The saturation field of the Hubbard model on the honeycomb lattice

Spin-½ electrons move on an infinite two-dimensional lattice with sites A and B in each cell. Each cell's bonds, with the far end's cell offset in brackets, are A–B, B–A(1,0), B–A(0,1). Each site has three bonds.

  H = −Σ_bonds t T_ij + Σ_sites (U/2) q_i²,

with T_ij = Σ_σ (c†_iσ c_jσ + h.c.) and q_i = n_i − 1. Here t = 1 and U = 8. There is n = 1 electron per site. A field adds −ω times the total Sᶻ. What is the least ω = ω_c at which the state with all spins up is a ground state?

Bounds are rounded outwards (lower ones down, upper ones up), and Lanczos's values of Δ up; a tiny safety margin can shift even round values. Percentages come from the printed bounds.

A lower bound on ω_c. The polarized state cannot hop, and is an eigenstate of H with energy 0 per site. If one flipped spin changes H by Δ, a dilute gas of them wins for ω < −Δ. Apply S⁻_A − S⁻_B, summed over the cells R with phase exp(ik·R) at k = (0, 0). Lanczos's recursion from this state has the diagonal elements 0, 8, 8, 8, 8 and squared couplings 12, 8, 12, 20/3. Two vectors give Δ = 4 − √(16 + 12) ≤ −1.2915, and further ones −1.4031, −1.4218 and −1.4235.
A larger basis has every configuration, up to translation, that H reaches in a few steps from a flip within one site. With 128 of them, the lowest Δ is about −1.424 at k = (0, 0), −1.252 at (0, π/2), −0.968 at (0, π), −1.199 at (π/3, −π/3), −0.737 at (2π/3, −2π/3), −1.137 at (2π/3, 2π/3) and −0.970 at (π, π/2). At k = (0, 0) the proved bounds are:
steps | configurations | ω_c is at least
1 | 8 | 1.2915
2 | 20 | 1.4031
3 | 38 | 1.4218
4 | 62 | 1.4236
6 | 128 | 1.4239
Going on to 470 configurations adds nothing at this precision.
The flip can also fall apart. A hole at k = (0, 0) changes H by at most 1.0000, and a distant down electron at k = (0, 0) by at most 1.0000, which together prove nothing.

An upper bound. Spread the terms of one cell of H − ωSᶻ over equivalent places in a cluster operator h. The whole is then a positive sum of symmetric copies of h, so if all spins up is lowest in each, it is an exact ground state. The table has the least ω for which this was proved, with each type of term's total shared equally and with the shares optimized. All sites are equivalent. Sites are named by position, so B10 is site B of cell (1,0).
row | sites | bonds | equal weights | optimized | excess over 1.4239 | seconds
(a) | A00 B00 | 1 | 3.212 | 3.212 | 126% | <0.1
(b) | A00 B00 A01 | 2 | 3.011 | 2.425 | 70% | <0.1
(c) | A00 B00 A01 A10 | 3 | 3.255 | 2.001 | 41% | <0.1
(d) | A01 B01 A10 B10 A11 | 4 | 2.687 | 2.054 | 44% | 0.2
(e) | A00 B00 A01 B01 A10 | 4 | 3.067 | 1.864 | 31% | 0.3
(f) | B00 A01 B01 A10 B10 A11 | 6 | 2.018 | 2.018 | 42% | 0.5
(g) | A01 B01 A02 B10 A11 B11 | 5 | 3.134 | 1.734 | 22% | 0.5
(h) | A00 B00 A01 B01 A10 B10 A11 | 7 | 2.219 | 1.779 | 25% | 2
(i) | A01 B01 A02 B02 B10 A11 B11 | 6 | 3.038 | 1.690 | 19% | 2

Row (a), with sites numbered from 1 as listed, has bonds 12. At ω = 3.22, take
  h = −3 T_12 + 8(q_1² + q_2²)/2 − 6.44(Sᶻ_1 + Sᶻ_2)/2.
All spins up has −3.22. With Sᶻ lower by ½, 1, 3/2, … the lowest levels exceed that by about 2.61, 0.009, 5.83, 6.44. So ω_c ≤ 3.22. The table's 3.212 has a separate certificate, not shown, with less rounded coefficients.

Row (b) has bonds 12 23. At ω = 2.43, take
  h = −3(T_12 + T_23)/2 + 1.788(q_1² + q_3²)/2 + 6.212 q_2² − 2.432(Sᶻ_1 + Sᶻ_3)/2 − 2.428 Sᶻ_2.
All spins up has −2.43. The levels exceed that by about 0.82, 0.004, 1.11, 1.02, 4.33, 4.86. So ω_c ≤ 2.43. The table's 2.425 has a separate certificate.

Row (e) has bonds 12 23 25 34. At ω = 1.87, take
  h = −1.548(T_12 + T_25)/2 − 1.137 T_23 − 0.315 T_34 + 0.944(q_1² + q_5²)/2 + 5.227 q_2² + 1.884 q_3² − 0.055 q_4² − 0.945(Sᶻ_1 + Sᶻ_5)/2 − 1.66 Sᶻ_2 − 0.926 Sᶻ_3 − 0.209 Sᶻ_4.
All spins up has −1.87. The levels exceed that by about 0.001, 0.003, 0.04, 0.14, 0.42, 0.51, 1.00, 1.22, 3.49, 3.74. So ω_c ≤ 1.87. The table's 1.864 has a separate certificate.

Row (g) has bonds 12 23 25 45 56. At ω = 1.74, take
  h = −1.896(T_12 + T_23 + T_45 + T_56)/4 − 1.104 T_25 + 0.962(q_1² + q_3² + q_4² + q_6²)/4 + 7.038(q_2² + q_5²)/2 − 1.079(Sᶻ_1 + Sᶻ_3 + Sᶻ_4 + Sᶻ_6)/4 − 2.401(Sᶻ_2 + Sᶻ_5)/2.
All spins up has −1.74. The levels exceed that by about 0.21, 0.002, 0.23, 0.12, 0.40, 0.32, 0.60, 0.52, 1.36, 1.41, 3.35, 3.48. So ω_c ≤ 1.74. The table's 1.734 has a separate certificate.

Row (i) is best, and equal weights reach only 2.018. Result: 1.4239 ≤ ω_c ≤ 1.69. So no larger complex can lie more than 0.2661 per flip below the best of the trial states. The upper bound comes from row (i), by a separate certificate that is not shown.